How low can the lattice energy of rigid-ion Zn₃NP be, over all crystal structures?

Ions are modelled as classical hard spheres with central point charges: Zn²⁺ of radius 0.6 Å, N³⁻ of radius 1.45 Å and P³⁻ of radius 2.1 Å. Two ions that don't overlap have the energy Z_i Z_j/r, with r in Å, so the unit is e²/(4πε₀ Å), about 14.4 eV. The radii only define a model, which needn't reproduce a real compound. Bound E₀, the infimum of the Ewald energy per formula unit over all periodic arrangements with the composition Zn₃NP, at any density and with any cell.

Bounds are rounded outwards (lower ones down, upper ones up), and the separate crystals' energies up. Gaps come from the printed bounds, as does the final percentage saved, which is rounded up.

Onsager spreads each charge over its ion's surface. By Newton's theorem no pair energy changes, and the total with the self-energies Z²/(2R) is a nonnegative field energy. So E₀ ≥ −(12/0.6 + 9/1.45 + 9/2.1)/2 ≈ −(20 + 6.2069 + 4.2857)/2 ≥ −15.25. Shells of like sign may overlap, since that only lowers their repulsion. So the cations' shells can grow by δ if the anions' shrink by δ. The best δ solves 12/(0.6 + δ)² = 9/(1.45 − δ)² + 9/(2.1 − δ)², and δ = 0.42 gives E₀ ≥ −(12/1.02 + 9/1.03 + 9/1.68)/2 ≈ −(11.7647 + 8.7379 + 5.3571)/2 ≥ −12.93.

The contact distances are Zn–Zn 1.2, Zn–N 2.05, Zn–P 2.7, N–N 2.9, N–P 3.55, P–P 4.2, and the radius ratios are 0.41 and 0.29. Each structure type (or its antitype) below has its free parameters tuned within a range and is shrunk until ions touch. Only the nearest shells are listed.
type | N around Zn | P around Zn | touching, to 0.5% | volume (Å³) | E, at most
tilted perovskite (c/a = 2.51) | 2 at 2.11, 2 at 4.52 | 1 at 2.70, 2 at 3.00 | Zn–P, P–P | 74.1 | −10.625
cubic perovskite | 2 at 2.10, 8 at 4.70 | 4 at 2.97, 8 at 5.14 | P–P | 74.1 | −10.608
BaNiO₃ (c/a = 1) | 2 at 2.05, 2 at 4.59 | 2 at 2.91, 2 at 3.47 | Zn–N, N–N | 84.7 | −10.412
ilmenite (c/a = 2.61) | 1 at 2.10, 1 at 2.66 | 1 at 2.70, 1 at 3.24 | Zn–P, P–P | 113 | −9.698
The first is R-3c (hexagonal axes) with a = 5.891 and c/a = 2.51, P at (0, 0, 1/4), N at (0, 0, 0), Zn at (0.459, 0, 1/4). Separate crystals, (1/2) Zn₃N₂ (corundum type, −12.201 each) + (1/2) Zn₃P₂ (La₂O₃ type, −9.021 each), give −10.611.
The tilted perovskite type lies 2.305 above the better smearing bound. No shells overlap in it, so all of that is field energy.

More generally, replace each pair energy by a smooth h_ij(r) that is no larger beyond contact. If the matrix of Fourier transforms ĥ_ij(k) is positive semidefinite, the sum of h over all pairs and self-pairs is a sum of squares over k, so E₀ ≥ −[3h_ZnZn(0) + h_NN(0) + h_PP(0)]/2. A semidefinite program takes h_ij as a Gaussian-smoothed pair energy plus a polynomial in r² times a Gaussian, and interval arithmetic verifies it. Its dual is the relaxed optimum, a set of neighbour shells (uncertified, and counted only above 0.02 neighbours) that no crystal need have. Gaps are relative to the best lattice energy found.
method | N touching Zn | P touching Zn | h_ZnZn(0), h_NN(0), h_PP(0) | lower bound | gap | seconds (per Gaussian width)
ionic radii | – | – | 6.667, 6.207, 4.286 | −15.25 | 44% | –
shifted radii | – | – | 3.9216, 8.7379, 5.3571 | −12.93 | 22% | –
degree 3 | 3.72 | 3.19 | 3.219, 8.872, 5.433 | −11.99 | 13% | 1.4
degree 7 | 3.1 | 2.57 | 3.0853, 8.5063, 5.2352 | −11.499 | 8.2% | 2.2
degree 15 | 3.03 | 2.4 | 3.037, 8.525, 5.237 | −11.437 | 7.6% | 3.2
degree 23 | 3.03 | 2.4 | 3.038, 8.523, 5.234 | −11.436 | 7.6% | 5.7
So −11.436 ≤ E₀ ≤ −10.625.

nearest shells | relaxed optimum | tilted perovskite type
Zn around Zn | 10.8 at 2.82, 7.87 at 4.10 | 8 at 2.97–3.00, 2 at 3.88
N around Zn | 3.03 at 2.05, 3.33 at 3.59 | 2 at 2.11, 2 at 4.52
P around Zn | 2.4 at 2.70, 1.96 at 4.32 | 1 at 2.70, 2 at 3.00
N around N | 7.89 at 2.90, 6.47 at 4.41 | 6 at 4.20, 6 at 5.89
P around N | 7.39 at 3.55, 4.52 at 5.09 | 6 at 3.62, 2 at 3.70
P around P | 1.19 at 4.20, 3.22 at 5.77 | 6 at 4.20, 6 at 5.89
Without the hard cores between like charges, the bound falls to −11.570, and the optimum has N–N pairs at 2.67 and N–P pairs at 3.45.

So forming Zn₃NP from the separate crystals above can save at most 7.8% of their lattice energy.